Closed-form bounds for a C₂₂H₁₆ hydrocarbon with four hexagons in the Hubbard model

The molecule is C₂₂H₁₆, with the SMILES C=Cc1cc(C=C)c2c(ccc3c4ccccc4ccc32)c1. Its 22 carbons, numbered in that order, have one π orbital each, and the 25 bonds are 1–2–…–7, 8–9–…–21, 3–22, 5–8, 8–21, 9–22, 12–21 and 13–18. The Hamiltonian is H = −t Σ hᵢⱼ + U Σ nᵢ↑nᵢ↓, where hᵢⱼ = Σσ (c†ᵢσ cⱼσ + h.c.) hops along a bond. Here t = 1 and U = 1, so energies are in units of t.

We bracket E₀, the lowest energy of this finite lattice model with 22 π electrons, from the bond graph and its spectrum. Working figures are rounded, while bounds come from interval arithmetic.

Bounds are rounded outwards (lower ones down, upper ones up), and working figures to the nearest. Gaps and percentages come from the printed bounds, and a percentage after “at least” is rounded down.

The graph is bipartite, with the 11 atoms 1, 3, 5, 7, 9, 11, 13, 15, 17, 19 and 21 on one sublattice and 11 on the other, so by Lieb's theorem the ground state has spin 0. Its adjacency matrix A has no zero eigenvalues, and the eigenvalues are ±x, where y = x² solves y¹¹ − 25y¹⁰ + 264y⁹ − … − 64 = 0. So x = 2.52994, 2.24753, 1.84160, 1.65994, 1.50710, 1.36012, 1.13112, 0.90884, 0.74802, 0.63534 and 0.45957. Dropping the repulsion gives E₀ ≥ −2Σx ≥ −30.059.

Langer and Mattis's bound splits H − 5.5 by spin, into two copies of Tσ + 0.25Σsᵢ(nᵢσ − ½), where Tσ is one spin's hopping and sᵢ = 2nᵢ,−σ − 1 = ±1 is conserved. With s the diagonal matrix of those signs, each is at least −½tr√(A² + 0.0625 − 0.25(As + sA)). Changing sign on one sublattice reverses only the last term, so by concavity it can be dropped:
E₀ ≥ 5.5 − tr√(A² + 0.0625) ≈ 5.5 − 2(2.5423 + 2.2614 + 1.8585 + 1.6787 + 1.5277 + 1.3829 + 1.1584 + 0.9426 + 0.7887 + 0.6828 + 0.5232) = −25.1944, and the certified bound is E₀ ≥ −25.195.

Counting closed walks avoids the eigenvalues. From tr A² = 50, Jensen's inequality gives E₀ ≥ 5.5 − 22√(25/11 + 0.0625) ≥ −28.120. The graph has 25 bonds, 36 two-bond paths, 53 three-bond paths, eight three-armed stars and four 6-cycles, so tr A⁴ = 2×25 + 4×36 = 194 and tr A⁶ = 2×25 + 12×36 + 6×53 + 12×8 + 12×4 = 944. The Gauss rule with these moments of y = x² has nodes at the roots of 442y² − 2767y + 2391, 1.03534 and 5.22484, with weights 15.50221 and 6.49779. It can only overestimate √(y + 0.0625), whose fourth derivative is negative, so E₀ ≥ −25.685, which recovers 83% of the 2.925 that Jensen lost.

From above, the free determinant has double occupancy 1/4 on each atom, so E₀ ≤ 5.5 − 2Σx ≤ −24.558.

The free determinant Φ can also be mixed with Σ(nᵢ↑ − ½)(nᵢ↓ − ½)Φ. Φ's bond orders pᵢⱼ = (sign A)ᵢⱼ run from 0.407 on 2–3 to 0.910 on 1–2. Before rounding, they have Σp⁴ = 4.356 over all pairs and Σp³ = 6.203 over bonds. By Wick's theorem the new state has norm² v = (22 + 2×4.356)/16 = 1.920, and lies (30.058 + 2×6.203)/(4v) = 5.529 above Φ. This two-state mixture has about −24.558 + 2.7645 − √(2.7645² + v), and gives E₀ ≤ −24.885.

With the two-state mixture, −25.195 ≤ E₀ ≤ −24.885, a gap of 1.2% of that state's binding energy from separate atoms. A matrix-product state of bond dimension 200 reaches −24.938, so at least 17% of that gap is on the upper side. Redoing the closed-form constructions at other U gives:

U | E₀ ≥ | ≤ free determinant | ≤ two-state mixture | gap to the best of these
0.25 | −28.725 | −28.683 | −28.704 | 0.073%
0.5 | −27.471 | −27.308 | −27.393 | 0.28%
2 | −21.444 | −19.058 | −20.207 | 6.1%
3 | −18.525 | −13.558 | −15.785 | 17%
4 | −16.212 | −8.058 | −11.486 | 41%